Ground-state phase diagram of the hard-core lattice gas on the Shastry–Sutherland lattice

The infinite Shastry–Sutherland lattice has sites (1,−2), (−2,−1), (2,1), (−1,2), repeated with periods (6,0) and (0,6), with metric R² = x² + y². Each site has an occupation n = 0 or 1, and H = Σ V nᵢnⱼ − Σ μ nᵢ, counting each pair once, with couplings labelled by symmetry class. No two particles may form a pair of class 1.

class | R² | example | pairs per site
1 | 8 | (4,−1) to (2,1) | 1/2
2 | 10 | (2,1) to (−1,2) | 2
4 | 32 | (1,−2) to (5,2) | 1/2

Bound the ground-state energy per site, E₀, for all real V₂, V₄ and μ.

With spatial averages θ = ⟨n⟩ and P = ⟨nᵢnⱼ⟩, the energy per site is E = −μθ + 2V₂P₂ + (1/2)V₄P₄. An inequality that holds in every state of a small cluster can be averaged over all the cluster's symmetry images. That makes it a linear constraint on these moments in any configuration, periodic or not. Below, a, b, c, … are the values on a cluster's sites, in order, and brackets give the classes of their pairs.

On the pair a (1,−2), b (5,2) [in class 4], L₁ = ⟨b(1−a)⟩ = θ − P₄ ≥ 0.
On the triangle a (2,1), b (−1,2), c (1,4) [bc excluded; ab, ac in class 2], the integer N = b+c−a has ⟨N⟩ = θ and ⟨N²⟩ = 3θ − 4P₂, so N(N−1) ≥ 0 gives L₂ = θ − 2P₂ ≥ 0.
On the sites of L₂, (a+b+c−1)(a+b+c−2) ≥ 0 gives L₃ = 1 − 3θ + 2P₂ ≥ 0.
On the rhombus a (1,−2), b (4,−1), c (2,1), d (5,2) [bc excluded; ab, ac, bd, cd in 2; ad in 4], N = a+b+c+d has ⟨N⟩ = 4θ and ⟨N²⟩ = 4θ + 8P₂ + 2P₄, so (N−1)(N−2) ≥ 0 gives L₄ = 1 − 4θ + 4P₂ + P₄ ≥ 0.

These, with the obvious P₂ ≥ 0 and P₄ ≥ 0, enclose a polytope with 5 vertices. As E is linear, its least value at a vertex bounds E₀ from below.

vertex | k with Lₖ = 0 | θ | P₂ | P₄ | E
I | 2, 3, 4 | 1/2 | 1/4 | 0 | (V₂ − μ)/2
II | 4 | 1/4 | 0 | 0 | −μ/4
III | 1, 2 | 0 | 0 | 0 | 0
IV | 1, 2, 3 | 1/2 | 1/4 | 1/2 | (2V₂ + V₄ − 2μ)/4
V | 1, 3, 4 | 1/3 | 0 | 1/3 | (V₄ − 2μ)/6

Periodic structures realize these:
I: particles only where y ≡ 2 mod 3 (4-site cell).
II: particles only where x + y ≡ 1 mod 3 (4-site cell).
III: the empty lattice.
IV: particles only where y ≡ 0, 3 mod 4 (8-site cell).
V: particles only where y ≡ 1, 5 mod 9 (12-site cell).

As all 5 are realized, the bound is always exact. A realized vertex is a ground state wherever no adjacent vertex (in brackets) is lower:
I: μ ≥ 2V₂ (II), μ ≥ V₂ (III), V₄ ≥ 0 (IV), V₄ + μ ≥ 3V₂ (V).
II: 2V₂ ≥ μ (I), μ ≥ 0 (III), 2V₄ ≥ μ (V).
III: V₂ ≥ μ (I), μ ≤ 0 (II), 2V₂ + V₄ ≥ 2μ (IV), V₄ ≥ 2μ (V).
IV: V₄ ≤ 0 (I), 2μ ≥ 2V₂ + V₄ (III), 2μ ≥ 6V₂ + V₄ (V).
V: 3V₂ ≥ V₄ + μ (I), μ ≥ 2V₄ (II), 2μ ≥ V₄ (III), 6V₂ + V₄ ≥ 2μ (IV).

The last table starts from the box in which each moment has its own range, and admits the Lₖ by cluster size. It counts the region's vertices and those that a structure realizes. The searches whose results were kept took under 0.01 s, with candidate clusters and inequalities already listed.

inequalities | vertices | realized | relative volume
none | 8 | 1 | 96.0
up to 2 sites | 6 | 1 | 48.0
up to 3 sites | 5 | 4 | 1.11
up to 4 sites | 5 | 5 | 1.00